How small can Nb³⁵⁺ be?

Nb³⁵⁺ (carbon-like niobium) has 6 electrons and a fixed nucleus, with H = Σᵢ(−½∇ᵢ² − 41/rᵢ) + W (continuum, nonrelativistic, atomic units), where W sums 1/rᵢⱼ over 15 pairs. What do bounds on energies prove about ⟨Σrᵢ⟩, ⟨Σrᵢ²⟩ and ⟨Σ1/rᵢ²⟩ in an exact ground state, of energy E?

Bounds are rounded outwards (lower ones down, upper ones up), as are the two percentages that pin ⟨Σ1/rᵢ²⟩. The gap and percentages come from the printed numbers.

The Hartree–Fock determinant 1s² 2s² 2p² ³P gives E ≤ −2390.8. So for an observable A and any number t, a lower bound L on H + tA gives, in the ground state, t⟨A⟩ ≥ L − E ≥ L + 2390.8. Smearing the 6 electrons to Gaussians of width s lowers their repulsion, and their difference from a screening charge (charges q shaped like exp(−r²/a²)) has a positive Coulomb energy. Dropping that square gives Onsager's inequality W ≥ Σᵢu(rᵢ) − D, with u(r) = maxₛ[Σq erf(r/√(a² + s²))/r − 1/(√(2π)s)] and D = ΣΣqq′/√(π(a² + a′²)). That leaves independent electrons, whose lowest levels we add up. At t = 0, (q, a) = (1.48, 0.037), (1.81, 0.086), (2.69, 0.17) gives D ≤ 142.75 (the unrounded sum of self-energies near 23.6, 15.2, 17.0 and cross terms near 32.3, 25.8, 28.8). At a few radii, with one term for each Gaussian and the smeared electron's self-energy last, adding the terms as rounded:

r | best s | u(r) | screened charge 41 − ru
0.02 | 0.029 | 33.5 + 22.1 + 17.5 − 13.8 = 59.3 | 39.8
0.05 | 0.039 | 24.0 + 19.8 + 16.9 − 10.2 = 50.5 | 38.5
0.1 | 0.061 | 14.1 + 14.8 + 15.2 − 6.5 = 37.6 | 37.2
0.2 | 0.11 | 7.3 + 8.7 + 11.3 − 3.6 = 23.7 | 36.3

Lower bounds on the filled levels of −½∇² − 41/r + u are 1s² −786.04, 2s² −178.85, 2p² −175.17, so E ≥ −2280.12 − 142.75 ≥ −2422.9. That gap, 32.1 or 1.3% of the upper bound's size, gets divided by t, so t can't be small, while a large t distorts the atom.

The virial theorem puts the kinetic energy at T ≤ 2422.9. Hardy's inequality gives ⟨Σ1/rᵢ²⟩ ≤ 8T ≤ 19384. Filling oscillator shells, 2 × 1.5 + 4 × 2.5 = 13, gives ⟨Σrᵢ²⟩ ≥ 13²/2T ≥ 0.034. Filling hydrogenic ones gives ⟨Σ1/rᵢ⟩ ≤ 2√((2/2 + 4/8)T) ≤ 121, so ⟨Σrᵢ⟩ ≥ 6²/121 ≥ 0.297. Adding tA to the one-electron potential, and refitting the screening, gives, around the best t:

A | t | L | ⟨A⟩
Σ1/rᵢ² | −0.015 | −2547.0 | ≤ 10414
Σ1/rᵢ² | −0.03 | −2692.6 | ≤ 10060
Σ1/rᵢ² | −0.07 | −3258.4 | ≤ 12395
Σ1/rᵢ² | 0.015 | −2315.3 | ≥ 5033
Σ1/rᵢ² | 0.03 | −2226.5 | ≥ 5476
Σ1/rᵢ² | 0.07 | −2033.9 | ≥ 5098
Σrᵢ | 300 | −2245.9 | ≥ 0.483
Σrᵢ | 700 | −2037.2 | ≥ 0.505
Σrᵢ | 1500 | −1654.4 | ≥ 0.490
Σrᵢ² | 1500 | −2306.5 | ≥ 0.056
Σrᵢ² | 3000 | −2216.2 | ≥ 0.058
Σrᵢ² | 7000 | −2014.6 | ≥ 0.053

With the term 3000r², (q, a) = (1.26, 0.035), (2.28, 0.072), (2.44, 0.13) gives D ≤ 173.68 and, per electron, the lower bounds 1s² −772.46, 2p⁴ −124.39, so H + tA ≥ −2042.48 − 173.68 ≥ −2216.2. Hence ⟨Σrᵢ²⟩ ≥ (−2216.2 + 2390.8)/3000 ≥ 0.058. Compared with t = 0, this filling has 2 more in 2p, with 2 fewer in 2s.

With the term 700r, (q, a) = (1.31, 0.035), (2.24, 0.073), (2.42, 0.13) gives D ≤ 173.46 and, per electron, the lower bounds 1s² −752.25, 2p⁴ −89.81, so H + tA ≥ −1863.74 − 173.46 ≥ −2037.2. Hence ⟨Σrᵢ⟩ ≥ (−2037.2 + 2390.8)/700 ≥ 0.505.

The term −0.03/r² lowers the effective l of s states to √(¼ − 0.06) − ½ = −0.064. Then (q, a) = (1.56, 0.034), (1.7, 0.084), (2.71, 0.16) gives D ≤ 151.55 and, per electron, the lower bounds 1s² −901.02, 2s² −191.16, 2p² −178.30, so H + tA ≥ −2540.96 − 151.55 ≥ −2692.6. Hence ⟨Σ1/rᵢ²⟩ ≤ (−2692.6 + 2390.8)/(−0.03) ≤ 10060.

For comparison, per electron in the determinant's (not canonical) orbitals:

subshell | ⟨1/r²⟩ | ⟨r⟩ | ⟨r²⟩
1s | 3306 | 0.0370 | 0.00183
2s | 376 | 0.154 | 0.0278
2p | 124 | 0.131 | 0.0205
sum over all 6 | 7612 | 0.644 | 0.100

So ⟨Σ1/rᵢ²⟩, of which 1s supplies 87%, is pinned between 71% and 133% of the determinant's value. The bound on ⟨Σrᵢ⟩ reaches 78% (from T alone, 46%), and that on ⟨Σrᵢ²⟩, of which 2s supplies 56%, reaches 58% (from T alone, 34%). Neither gets an upper bound, since for t < 0 the energy is unbounded below.